The best order of 8 unequal ions in a quartic well

8 classical particles move on the x axis: 3 of kind A (charge q = 2, trap energy 0.5x⁴), 3 of kind B (charge q = 4, trap energy x⁴) and 2 of kind C (charge q = 9, trap energy 2.25x⁴). A pair at distance r adds qq′/r. Find the order in the ground state, and enclose its energy E₀.

Bounds, including the cost of other orders, are rounded outwards (lower ones down, upper ones up), and the closest rival's energy down and its slack up. Percentages come from the printed bounds.

In a fixed order each pair energy is convex in x′ − x, so it lies above its tangent at trial positions, a constant force qq′/r². The particles then decouple. With G the net force on one from the others, minimizing qx⁴/4 − Gx gives E ≥ E_trial − Σ [qx⁴/4 − Gx + ¾(G⁴/q)^(1/3)] for that whole order. Take ACABBBCA at −2.572, −1.766, −1.03, −0.486, 0.194, 0.876, 1.765, 2.572. For each later particle, a row gives the distance, the pair energy and the force on that particle.
A₁ | 0.806, 22.3325, 27.708 | 1.542, 2.594, 1.682 | 2.086, 3.8351, 1.838 | 2.766, 2.8923, 1.046 | 3.448, 2.3202, 0.673 | 4.337, 4.1503, 0.957 | 5.144, 0.7776, 0.151
C₂ | 0.736, 24.4565, 33.229 | 1.28, 28.125, 21.973 | 1.96, 18.3673, 9.371 | 2.642, 13.626, 5.157 | 3.531, 22.9397, 6.497 | 4.338, 4.1494, 0.957
A₃ | 0.544, 14.7059, 27.033 | 1.224, 6.5359, 5.34 | 1.906, 4.1973, 2.202 | 2.795, 6.4401, 2.304 | 3.602, 1.1105, 0.308
B₄ | 0.68, 23.5294, 34.602 | 1.362, 11.7474, 8.625 | 2.251, 15.9929, 7.105 | 3.058, 2.6161, 0.855
B₅ | 0.682, 23.4604, 34.399 | 1.571, 22.9153, 14.586 | 2.378, 3.3642, 1.415
B₆ | 0.889, 40.4949, 45.551 | 1.696, 4.717, 2.781
C₇ | 0.807, 22.3048, 27.639
particle | G | qx³ | slack
A₁ | −34.055 | −34.029 | 8.8×10⁻⁶
C₂ | −49.476 | −49.57 | 5.2×10⁻⁵
A₃ | −2.276 | −2.185 | 0.00064
B₄ | −0.343 | −0.459 | 0.0025
B₅ | −0.041 | 0.029 | 0.016
B₆ | 2.724 | 2.689 | 6.7×10⁻⁵
C₇ | 49.361 | 49.485 | 9.2×10⁻⁵
A₈ | 34.106 | 34.029 | 7.6×10⁻⁵
The rows' pair energies sum to 38.902 + 111.6639 + 32.9897 + 53.8858 + 49.7399 + 45.2119 + 22.3048, and the trap adds 88.6898. The minimum for ACABBBCA is therefore in [443.368, 443.388].

trial for ACABBBCA | lower | upper | gap/E₀
equal spacing 0.7 from −2.55, matched to the equilibrium | 309 | 451 | 32%
equilibrium rounded to 0.1 | 428 | 444 | 3.6%
equilibrium rounded to 0.01 | 442.71 | 443.41 | 0.16%
equilibrium rounded to 0.001 | 443.368 | 443.388 | 0.0045%

The closest rival, AACBBBCA, taken at −2.634, −2.178, −1.444, −0.533, 0.166, 0.858, 1.754, 2.565, has the unbalanced forces 0.03, −0.133, 0.12, 0.02, 0.015, −0.115, 0.087, 0.031, so it can't go below its energy less its slack, 443.4808 − 0.0017 = 443.4791. Certifying all 280 orders (up to reflection) at their equilibria, in interval arithmetic, took 0.7 s. The table has the lowest 14 and the highest two.
rank | order | spacings | E, at least
1 | ACABBBCA | 0.81, 0.74, 0.54, 0.68, 0.68, 0.89, 0.81 | 443.38789
2 | AACBBBCA | 0.46, 0.73, 0.91, 0.70, 0.69, 0.90, 0.81 | 443.4807
3 | ACBABBCA | 0.81, 0.88, 0.54, 0.54, 0.68, 0.89, 0.81 | 443.492
4 | ABCABBCA | 0.58, 0.87, 0.77, 0.57, 0.69, 0.90, 0.81 | 443.892
5 | ABCBBACA | 0.58, 0.88, 0.93, 0.70, 0.55, 0.74, 0.81 | 444.134
6 | ABCBABCA | 0.58, 0.87, 0.92, 0.56, 0.55, 0.89, 0.81 | 444.178
7 | ACABBACB | 0.81, 0.74, 0.54, 0.68, 0.55, 0.75, 0.90 | 444.204
8 | AACBBACB | 0.46, 0.74, 0.91, 0.70, 0.56, 0.76, 0.91 | 444.296
9 | AACABBCB | 0.46, 0.73, 0.75, 0.56, 0.70, 0.91, 0.91 | 444.300
10 | ACBABACB | 0.81, 0.88, 0.54, 0.54, 0.55, 0.75, 0.90 | 444.318
11 | AACBBCBA | 0.46, 0.74, 0.92, 0.72, 0.94, 0.88, 0.58 | 444.361
12 | ACABABCB | 0.81, 0.73, 0.54, 0.54, 0.55, 0.90, 0.91 | 444.41
13 | AACBABCB | 0.46, 0.73, 0.91, 0.56, 0.56, 0.91, 0.91 | 444.44
14 | ACBBAACB | 0.81, 0.89, 0.68, 0.54, 0.42, 0.74, 0.90 | 444.45
279 | BAAABBCC | 0.51, 0.38, 0.38, 0.50, 0.67, 0.93, 1.16 | 452.31
280 | BAAABCBC | 0.51, 0.38, 0.38, 0.51, 0.92, 0.93, 0.90 | 452.64
The first equilibrium's energy is at most 443.38790. So 443.38789 ≤ E₀ ≤ 443.38790, and the ground state is ACABBBCA. Any inequivalent order costs at least 0.092 more, about 0.021% of E₀.